Gap of an XYZ ferromagnet at its factorizing field on the diamond lattice

Spins ½ sit on the diamond lattice (each site has 4 neighbours). H sums a term h over the bonds: P + (1/2)Q, where P projects on 3|↑↑⟩ − 5|↓↓⟩ and Q on the singlet. Bound the least nonzero level Δ in the limit of large tori.

All bounds are rounded outwards (lower ones down, upper ones up). The percentage width comes from the printed bounds.

In Pauli matrices, h = 3/8 − (47/136)XX′ + (13/136)YY′ + (1/8)ZZ′ − (2/17)(Z + Z′). The two uniform products of |↑⟩ ± (√15/5)|↓⟩ have zero energy, and overlap by 1/4 per site.

Upper bounds. Call one ground state's spin 0 and the orthogonal spin 1. Then h gives 01 the energy 47/68 and 11 the energy 2/17, with amplitude 13/68 for 01 ↔ 10 and −√15/17 for 01 ↔ 11. Waves of a few flips become orthogonal to both ground states on large tori. One flip spread evenly over all sites costs 4 × 15/17 = 60/17. The normalized uniform waves of one flip and two on bonds have the matrix [[60/17,−2√30/17], [−2√30/17,145/34]], whose lowest level gives Δ ≤ 3.16. The best one-flip Bloch wave found gives Δ ≤ 2.00001. Allowing up to 4 moves away from one flip gains nothing in the first 6 digits.

Lower bounds come from H² ≥ γH. In H², products of disjoint bonds are ≥ 0, and adjacent ones obey {h,h′} ≥ −c(h + h′), with c set by the worse parity sector of three spins:
on ↓↑↑, ↑↓↑, ↑↑↓, ↓↓↓: h + h′ = [[35,−17,0,−30], [−17,34,−17,0], [0,−17,35,−30], [−30,0,−30,100]]/68, {h,h′} = [[612,−595,1189,−2010], [−595,578,−595,1020], [1189,−595,612,−2010], [−2010,1020,−2010,5000]]/4624, c = 0.2424 ≤ 0.243
Also (1/2)h ≤ h² ≤ h. So each bond is left with γ = 1/2 − 6 × 0.243 ≈ −0.96, which proves nothing.

Knabe's argument squares the star of bonds at each site, which counts each adjacent pair once and each h² twice. The star of 4 has gap ≥ 0.589 (a root of 4624x⁴ − 32504x³ + 75953x² − 67804x + 19680). Then each bond is left with γ = 0.589 + 0.589 − 1, and Δ ≥ 0.178.
The hexagons of bonds have gap ≥ 0.853. Square each instead, with weight 1/2 so that no product is overcounted, correct the count of h², and pay c for the adjacent pairs left over. Then each bond is left with γ = 3 × 0.853 − 2, and Δ ≥ 0.559.

A semidefinite program instead splits H² − γH, sharing out its nearby products and each P and Q among clusters so that every cluster's operator is ≥ 0:
clusters added | shapes so far | unknown weights | Δ ≥ | seconds
three connected sites | 1 | 2 | fails (≈ −0.70) | 0.01
a site with its neighbours and all their mutual bonds | 2 | 5 | 0.492 | 0.02
loops of 6 sites | 3 | 10 | 1.99999 | 0.05

So 1.99999 ≤ Δ ≤ 2.00001, a width of under 0.001% of the upper bound.